16 free fermions in a polyomino of 14 squares

· · A B ·
C D E F G
H I J K ·
L M · N ·

A to N are unit squares. Spinless fermions fill the lowest 16 levels λₙ of the continuum −∇² in their union, which has hard walls. Bound each level and the total energy. Which level is sin πx sin πy?

Bounds are rounded outwards (lower ones down, upper ones up). Gaps and percentages come from the printed bounds.

With area 14, the Li–Yau bound on the sum is 2π×16²/14 ≥ 114.8. Cutting the region into rectangles, and freeing each side that isn't entirely wall, lowers every level. A rectangle's levels are π² times the sum of (half-waves/length)² along x and y:

piece | size | hard on | levels/π²
ABEFJK | 2×3 | top | 0 + (1/6)² = 1/36; 0 + (1/2)² = 1/4; (1/2)² + (1/6)² = 5/18; (1/2)² + (1/2)² = 1/2; 0 + (5/6)² = 25/36; (1/2)² + (5/6)² = 17/18; 1 + (1/6)² = 37/36; 1 + (1/2)² = 5/4; 0 + (7/6)² = 49/36; too high: (1/2)² + (7/6)² = 29/18
CDHILM | 2×3 | left, bottom, top | (1/4)² + (1/3)² = 25/144; (1/4)² + (2/3)² = 73/144; (3/4)² + (1/3)² = 97/144; (3/4)² + (2/3)² = 145/144; (1/4)² + 1 = 17/16; too high: (3/4)² + 1 = 25/16
G | 1×1 | right, bottom, top | (1/2)² + 1 = 5/4; too high: (3/2)² + 1 = 13/4
N | 1×1 | left, right, bottom | 1 + (1/2)² = 5/4; too high: 1 + (3/2)² = 13/4

Hard partitions raise every level:

piece | size | levels/π²
ABEFJK, CDHILM | 2×3 | (1/2)² + (1/3)² = 13/36; (1/2)² + (2/3)² = 25/36; 1 + (1/3)² = 10/9; (1/2)² + 1 = 5/4; 1 + (2/3)² = 13/9; 1 + 1 = 2; (1/2)² + (4/3)² = 73/36; too high: (3/2)² + (1/3)² = 85/36
G, N | 1×1 | 1 + 1 = 2; too high: 1 + 2² = 5

Crouzeix–Raviart levels μₙ on triangles of diameter at most h give 1/λₙ ≤ 1/μₙ + (0.1893h)² (Liu). This proves λ₁₈ ≥ 21.3, which lets the Lehmann–Goerisch method turn 17 piecewise polynomial Ritz functions into lower bounds. Level by level, there are four lower bounds and two upper ones:

n | ≥ cut | ≥ enclosing 5×4 box | ≥ Liu | ≥ Lehmann | ≤ Ritz | ≤ partitioned
1 | 0.27 | 1.01 | 2.18 | 2.20531 | 2.20533 | 3.57
2 | 1.71 | 2.19 | 3.29 | 3.32227 | 3.32229 | 3.57
3 | 2.46 | 2.86 | 5.69 | 5.73793 | 5.73795 | 6.86
4 | 2.74 | 4.04 | 6.30 | 6.37177 | 6.37180 | 6.86
5 | 4.93 | 4.16 | 7.30 | 7.38808 | 7.38811 | 10.97
6 | 5.00 | 5.94 | 9.32 | 9.46642 | 9.46648 | 10.97
7 | 6.64 | 6.02 | 10.19 | 10.33065 | 10.33071 | 12.34
8 | 6.85 | 6.93 | 11.26 | 11.39489 | 11.39495 | 12.34
9 | 9.32 | 7.13 | 12.52 | 12.67886 | 12.67893 | 14.26
10 | 9.93 | 8.78 | 12.66 | 12.84046 | 12.84053 | 14.26
11 | 10.14 | 9.10 | 14.23 | 14.45819 | 14.45831 | 19.74
12 | 10.48 | 10.26 | 14.70 | 14.93710 | 14.93721 | 19.74
13 | 12.33 | 10.48 | 16.39 | 16.66234 | 16.66253 | 19.74
14 | 12.33 | 11.44 | 17.58 | 17.87211 | 17.87273 | 19.74
15 | 12.33 | 11.86 | 18.86 | 19.19153 | 19.19335 | 20.02
16 | 13.43 | 12.33 | 19.35 | 19.73915 | 19.73922 | 20.02

Below, bracketing sums the cut and partitioned columns, and the finer Liu row and the last row sum theirs. The other rows are separate runs. Rows with a polynomial degree use Lehmann–Goerisch and Ritz, on meshes that are plain or graded towards the re-entrant corners. Liu's totals are compared with the last upper bound.

method | size | total ≥ | total ≤ | gap/upper | time
bracketing | 4 and 4 pieces | 120 | 215 | 44% | –
Liu, h = 0.50 | 316 edges | 151.7 | – | 18% | 70 ms
Liu, h = 0.13 | 5296 edges | 181.8 | – | 1.5% | 0.9 s
degree 2 | 93 functions | no bound, as Ritz value 17 is 23.44 | 197.8 | – | 9 ms
degree 3 | 223 functions | 178.3 | 185.6 | 3.9% | 30 ms
degree 3, graded | 733 functions | 181.7 | 185.0 | 1.8% | 80 ms
degree 5, graded | 3551 functions | 184.5970 | 184.6005 | 0.0019% | 0.4 s

The function sin πx sin πy vanishes on every grid line, so 2π² = 19.739… is an exact level. Only the enclosure of λ₁₆ contains it, and λ₁₇ ≥ 19.86181, so it is that level, and simple. It has 14 nodal domains, where Courant's theorem allows 16.